Density-matrix conditions for 1,3,5-trivinylbenzene in the Hubbard model

The molecule is C₁₂H₁₂, with the SMILES C=Cc1cc(C=C)cc(C=C)c1. Its 12 carbons, numbered in that order, have one π orbital each, and the 12 bonds are 1–2–…–7, 8–9–10–11, 3–12, 5–8 and 9–12. The Hamiltonian is H = −t Σ hᵢⱼ + U Σ nᵢ↑nᵢ↓, where hᵢⱼ = Σσ (c†ᵢσ cⱼσ + h.c.) hops along a bond. Here t = 1 and U = 1.5, so energies are in units of t.

We bound E₀, the lowest energy of this finite lattice model with 12 π electrons and any spin, by minimizing ⟨H⟩ under conditions that every two-electron density matrix obeys. The dual solutions are verified in interval arithmetic.

Bounds are rounded outwards (lower ones down, upper ones up). Gaps, gains and their percentages come from the printed numbers.

The Hückel levels are ±2.288, ±1.618 (twice), ±0.874 and ±0.618 (twice), so 12 free electrons close a shell below a gap of 1.236. The best determinant found gives E₀ ≤ −10.7688 and a Lanczos vector of spin 0 over 853,776 determinants gives E₀ ≤ −11.3212, a correlation energy of 0.5524.

Averaged over spin rotations and the six permutations of the atoms that preserve H, the one- and two-electron density matrices have 988 distinct entries, which fix ⟨H⟩ and are tied by ⟨Σnᵢ⟩ = 12 and ⟨c†c(Σnᵢ − 12)⟩ = 0. Condition D asks for ⟨A†A⟩ ≥ 0 for every combination A of products cc, which gives blocks of 78 singlet and 66 triplet pairs. Alone, it lets all 66 electron pairs take the ground state of two electrons with the one-body terms divided by 11. That energy is at least −0.3853 for a singlet and −0.3552 for a triplet, so E₀ ≥ 66×(−0.3853) = −25.4298. This puts 10.39 electrons in one orbital.

Q does the same for c†c†, and G for c†c less a constant, with 144 charge and 144 spin operators. T1 and T2 ask for ⟨A†A + AA†⟩ ≥ 0 with A made of ccc or of c†cc, in which three-electron terms cancel. Here their terms lie on at most two atoms or on one of the 15 connected triples. Symmetry splits the blocks further.

conditions | largest block | seconds | E₀ ≥ | gap/correlation energy
DQ | 46 | 3.5 | −12.722 | 254%
DG | 80 | 11 | −11.427 | 19%
DQG | 80 | 13 | −11.4078 | 16%
DQG + T1 | 88 | 15 | −11.3803 | 11%
DQG + T2 terms within a bond | 80 | 15 | −11.4078 | 16%
DQG + T2 terms on any two atoms | 224 | 21 | −11.3759 | 9.9%
DQG + T1 + T2 | 272 | 35 | −11.3522 | 5.6%

The optima found violate the missing conditions by these lowest eigenvalues, for A with a unit vector of coefficients over distinct products of spin orbitals.

optimum | Q (singlet, triplet) | G (charge, spin) | T1 (spin ½, 3/2) | T2 (spin ½, 3/2)
D | −4.6, −4.6 | −12, −52 | −3.7, −2.8 | −24, −22
DQ | imposed | −0.39, −0.39 | −0.077, −0.027 | −0.40, −0.30
DG | −0.042, −0.0039 | imposed | −0.0093, ≥ 0 | −0.012, −0.0045
DQG | imposed | imposed | −0.0040, −0.00047 | −0.0068, −0.0048
DQG + T1 | imposed | imposed | imposed | −0.0033, −0.0037

A most violated T2 operator at the DQG optimum has 18%, 80% and 2% of its weight on one, two and three atoms. Of the 0.0556 that T1 and T2 gain together, T1 alone brings 49% and T2 within bonds 0%. Taking one block out of DQG lowers its unrounded bound by 0.190 for G's spin block, 0.055 for G's charge block, 0.013 for D's singlets, 0.013 for Q's singlets, 0.001 for D's triplets and 0.001 for Q's triplets. Some of the uncertified optimal moments compare with the symmetry-averaged trial state's as follows.

moment | DQ | DQG | all five | trial state
⟨n₁↑n₁↓⟩ | 0.089 | 0.164 | 0.166 | 0.167
⟨n₂↑n₂↓⟩ | 0.089 | 0.180 | 0.182 | 0.183
⟨n₃↑n₃↓⟩ | 0.099 | 0.192 | 0.205 | 0.209
⟨n₄↑n₄↓⟩ | 0.099 | 0.183 | 0.191 | 0.197
⟨h₁₂⟩ | 1.744 | 1.715 | 1.721 | 1.731
⟨h₂₃⟩ | 0.718 | 0.797 | 0.786 | 0.774
⟨h₃₄⟩ | 1.172 | 1.185 | 1.196 | 1.202
⟨S₁·S₂⟩ | −0.910 | −0.423 | −0.422 | −0.425
⟨S₂·S₃⟩ | −0.178 | −0.098 | −0.082 | −0.076
⟨S₃·S₄⟩ | −0.441 | −0.191 | −0.190 | −0.187
natural occupation 5 | 1.945 | 1.925 | 1.926 | 1.935
natural occupation 6 | 1.945 | 1.925 | 1.926 | 1.935
natural occupation 7 | 0.055 | 0.075 | 0.074 | 0.065
natural occupation 8 | 0.055 | 0.075 | 0.074 | 0.065

As U varies, the first three rungs give these lower bounds.

U | best determinant | trial spin | E₀ ≤ | DQ | DG | DQG | last gap/correlation energy
−4 | −29.565 | 0 | −31.012 | −264.001 | −31.541 | −31.454 | 31%
1 | −12.268 | 0 | −12.515 | −13.345 | −12.563 | −12.555 | 16%
2 | −9.279 | 0 | −10.244 | −12.200 | −10.427 | −10.394 | 16%
4 | −5.565 | 0 | −7.012 | −10.666 | −7.529 | −7.454 | 31%
8 | −2.942 | 0 | −3.973 | −8.794 | −4.672 | −4.608 | 62%
16 | −1.492 | 0 | −2.064 | −6.745 | −2.601 | −2.570 | 88%